Adsorption–desorption dynamics of a lattice gas with excluded distances

Each site of an infinite chain is empty (0) or holds a particle (1). There may be no pair of particles at distance 3. A configuration's weight has a factor 1/3 for each particle, 1/2 for each pair of particles at distance 1 and 2 for each pair of particles at distance 2. A particle leaves at rate 1, and an empty site fills at the rate new weight/old weight. Bound the generator's gap Δ in equilibrium.

All bounds are rounded outwards (lower ones down, upper ones up), and the certificate's g − Σa is rounded down. The percentage width comes from the printed bounds, as does the percentage after “at least”, which is rounded down.

Minus the generator is H = Σhᵢ, where hᵢ flips site i (the dot), and is a projector times the sum g of its two rates:
context | 0 → 1 | 1 → 0 | g
000·000 000·110 011·000 | 1/3 | 1 | 4/3
000·010 010·000 | 2/3 | 1 | 5/3
000·100 001·000 | 1/6 | 1 | 7/6
001·100 | 1/12 | 1 | 13/12
010·010 | 4/3 | 1 | 7/3
Elsewhere its value is forced.
The moves connect all fillings of 4 or more sites, so only constants are invariant.

Path coupling gives Δ ≥ κ if a one-site difference between two copies always heals faster, by κ, than it spreads. It spreads to a neighbour at the difference of that neighbour's two flip rates. The worst contexts, one for each net rate:
context | healing rate | spreading rates at offsets −3,−2,−1,1,2,3 | net
000001·000010 | 7/6 | 2/3, 1/6, 0, 1/3, 0, 2/3 | −2/3
000000·100010 | 7/6 | 1/3, 0, 1/3, 0, 0, 4/3 | −5/6
000001·100010 | 13/12 | 2/3, 0, 0, 0, 0, 4/3 | −11/12
010000·100010 | 7/6 | 2/3, 0, 1/3, 0, 0, 4/3 | −7/6
010001·100010 | 13/12 | 4/3, 0, 0, 0, 0, 4/3 | −19/12
So it fails.

On 2 free sites (in parentheses) between fixed ones, the nonzero blocks of H are
000(00,01,10,11)000: [[4,−2,−2,0], [−6,7,0,−1], [−6,0,7,−1], [0,−6,−6,12]]/6, characteristic polynomial x(6x − 7)(18x² − 69x + 62), eigenvalues 0, 7/6, (23 − √33)/12, (23 + √33)/12
000(00,10)001 (and 5 more with this spectrum): [[1,−1], [−3,3]]/3, eigenvalues 0, 4/3
000(00,01)010 (and 5 more with this spectrum): [[2,−2], [−3,3]]/3, eigenvalues 0, 5/3
000(00,01,10,11)100 (and 1 more with this spectrum): [[10,−2,−8,0], [−12,16,0,−4], [−12,0,13,−1], [0,−12,−12,24]]/12, characteristic polynomial x(216x³ − 1134x² + 1881x − 986), eigenvalues 0, 1.11, 1.66, 2.48
001(00,10)001 (and 1 more with this spectrum): [[1,−1], [−6,6]]/6, eigenvalues 0, 7/6
001(00,01)010 (and 3 more with this spectrum): [[4,−4], [−3,3]]/3, eigenvalues 0, 7/3

On 3 free sites, the slowest blocks of H are
000(000,001,010,011,100,101,110,111)000: [[12,−4,−4,0,−4,0,0,0], [−12,22,0,−2,0,−8,0,0], [−12,0,16,−2,0,0,−2,0], [0,−12,−12,28,0,0,0,−4], [−12,0,0,0,22,−8,−2,0], [0,−12,0,0,−12,25,0,−1], [0,0,−12,0,−12,0,28,−4], [0,0,0,−12,0,−12,−12,36]]/12, characteristic polynomial x(18x² − 75x + 74)(648x⁵ − 7506x⁴ + 33075x³ − 68937x² + 67676x − 25019), eigenvalues 0, 1.03, 1.42, (25 − √33)/12, 2.25, …
000(000,010,100,110)001 (and 1 more with this spectrum): [[4,−2,−2,0], [−6,7,0,−1], [−6,0,7,−1], [0,−6,−6,12]]/6, characteristic polynomial x(6x − 7)(18x² − 69x + 62), eigenvalues 0, 7/6, (23 − √33)/12, (23 + √33)/12
000(000,001,010,011)100 (and 3 more with this spectrum): [[10,−2,−8,0], [−12,16,0,−4], [−12,0,13,−1], [0,−12,−12,24]]/12, characteristic polynomial x(216x³ − 1134x² + 1881x − 986), eigenvalues 0, 1.11, 1.66, 2.48

A short certificate, checked exactly, is M = 0.6{h₁,h₂} − 0.1{h₂,h₃} + 0.5{h₃,h₄} + 0.5{h₁,h₃} + 0.5{h₂,h₄} + {h₁,h₄} + ΣᵢΣ_P aᵢ(P) g(P) Pᵢ ≥ 0, where h = Σg(P) P, with one projector P for each context:
context | g | a₁, a₂, a₃, a₄ | g − Σa
000·000 | 4/3 | 0.53, 0.1, 0.07, 0.5 | 0.133
000·010 | 5/3 | 0.48, 0.35, 0.02, 0.68 | 0.136
000·100 | 7/6 | 0.4, 0.3, 0, 0.33 | 0.136
000·110 | 4/3 | 0.8, −0.05, 0.1, 0.35 | 0.133
001·000 | 7/6 | 0.3, 0, 0.3, 0.43 | 0.136
001·100 | 13/12 | 0.4, 0.1, 0.1, 0.35 | 0.133
010·000 | 5/3 | 0.7, 0.02, 0.4, 0.41 | 0.136
010·010 | 7/3 | 0.6, 0.55, 0.55, 0.5 | 0.133
011·000 | 4/3 | 0.4, 0.1, 0, 0.7 | 0.133
The anticommutators have total weight 1 at each distance up to 3, as in H², and farther terms commute and have products ≥ 0. So the translates of M add up to at most H² − 0.133H, and Δ ≥ 0.133.

The transfer matrix on 000, 001, 010, 011, 100, 101, 110, 111 is [[6,2,0,0,0,0,0,0], [0,0,6,1,0,0,0,0], [0,0,0,0,6,4,0,0], [0,0,0,0,0,0,6,2], [6,0,0,0,0,0,0,0], [0,0,6,0,0,0,0,0], [0,0,0,0,6,0,0,0], [0,0,0,0,0,0,6,0]]/6. From 162x⁸ − 162x⁷ − 108x⁶ + 108x⁵ − 54x⁴ − 9x³ − 3x² + 6x + 2 = 0 its top eigenvalue is 1.287, with left vector (1, 0.2590, 0.3367, 0.03354, 0.2871, 0.1744, 0.03280, 0.008685) and right (1, 0.8613, 1.010, 0.5905, 0.7769, 0.7848, 0.6036, 0.4690). Unrounded, these give P(0000) = 0.3950, P(0001) = 0.1134, P(0010) = 0.1033, P(0011) = 0.0101, P(0100) = 0.1033, P(0101) = 0.0696, P(0110) = 0.0080, P(0111) = 0.0021, P(1000) = 0.1134, P(1010) = 0.0696, P(1100) = 0.0101, P(1110) = 0.0021.

Upper bounds. A test function Σₓe^(ikx)uₓ gives Δ ≤ f/S, its Dirichlet form over its variance, per site. Below, [w] is 1 where the string w occurs and 0 elsewhere. For u = [0] at k = π, f sums probability × rate × |change|² over one direction of each move that contributes: (1→0) 0.1951 × 1 × 1. S is the Fourier sum of the covariances at all distances, and both come from unrounded values. The best few distinct bounds from each length of string, with k the best multiple of π/2 or π/3 for each u:
u | mean | covariance at distance 0, 1, … | k | S | f | Δ ≤
[0] | 0.805 | 0.157, −0.0259, 0.0336 | π | 0.4839 | 0.1951 | 0.404
[00] | 0.622 | 0.235, 0.122, 0.00833 | π/3 | 0.408 | 0.539 | 1.33
[01] | 0.183 | 0.150, −0.0335, 0.0361 | π | 0.4918 | 0.2153 | 0.438
[000] | 0.508 | 0.250, 0.137, 0.0484 | π | 0.1330 | 0.1099 | 0.827
[010] | 0.173 | 0.143, −0.0299, 0.0397 | π | 0.480 | 0.197 | 0.411
[0010] | 0.103 | 0.0927, −0.0107, −0.0107, −0.0107 | π | 0.130 | 0.108 | 0.831
Optimizing u on 4, 5, 6, 7, 9 sites (4, 6, 9, 18, 50 parameters, 0.06 s) gives Δ ≤ 0.374, 0.370, 0.370, 0.3659, 0.3658 at k = π.

Lower bounds. Let εₘ be the least nonzero level of m consecutive terms with the worst fixed boundary. Terms more than 3 apart commute, so their products are ≥ 0, and ‖h‖ ≤ 7/3. Squaring the block and adding its translates, as Knabe did, then gives Δ ≥ (mεₘ − 3² × 7/3)/(m − 3), which no length below makes positive. More flexibly, a semidefinite program makes Σᵢⱼhᵢhⱼ/(m − |i − j|) − γΣhᵢ/m + Y⊗1 − 1⊗Y ≥ 0 on the block, where Y acts on the excited states of m − 1 terms, within each class of strings that they connect. Over all translates Y cancels and only distant products are missing, so H² ≥ γH and Δ ≥ γ.
m | largest matrix | εₘ ≥ | that boundary | unknowns in Y | γ | seconds
4 | 12 | 0.8144 | 000…000 | 109 | 0.197 | 0.2
5 | 18 | 0.7173 | 000…000 | 341 | 0.231 | 0.2
6 | 27 | 0.6383 | 000…000 | 974 | 0.247 | 0.6
7 | 45 | 0.5896 | 000…000 | 2660 | 0.349 | 4
8 | 75 | 0.5512 | 000…000 | 7198 | 0.3560 | 47
9 | 125 | 0.5248 | 000…000 | – | not run | 0.09

What mattered at m = 6. Each version of that inequality is limited by a worst block state (uncertified), whose products at distance 0, 1, … add up to about the best γ, in units of its energy. With Y = 0 it has 21, ≈0, 29, 29, ≈0, 21% of its energy on successive terms, whereas Y forces equal shares.
version | % of its energy in the leading contexts | products by distance | γ
Y = 0 | 000·000: 30, 000·010: 30, 010·000: 30, 010·010: 5, the rest: 5 | 1.575, −0.060, −0.290, −1.073, ≈0, ≈0 | 0.151
no products beyond distance 3 | 000·000: 52, 000·010: 13, 010·000: 13, 000·100: 8, the rest: 14 | 1.415, −0.195, −0.281, −0.698 | 0.241
full | 000·000: 50, 000·010: 16, 010·000: 16, 000·100: 6, the rest: 12 | 1.434, −0.175, −0.307, −0.705, ≈0, ≈0 | 0.247

So 0.3560 ≤ Δ ≤ 0.3658, a width of 2.7% of the upper bound. The level ε₉ exceeds Δ by at least 43%.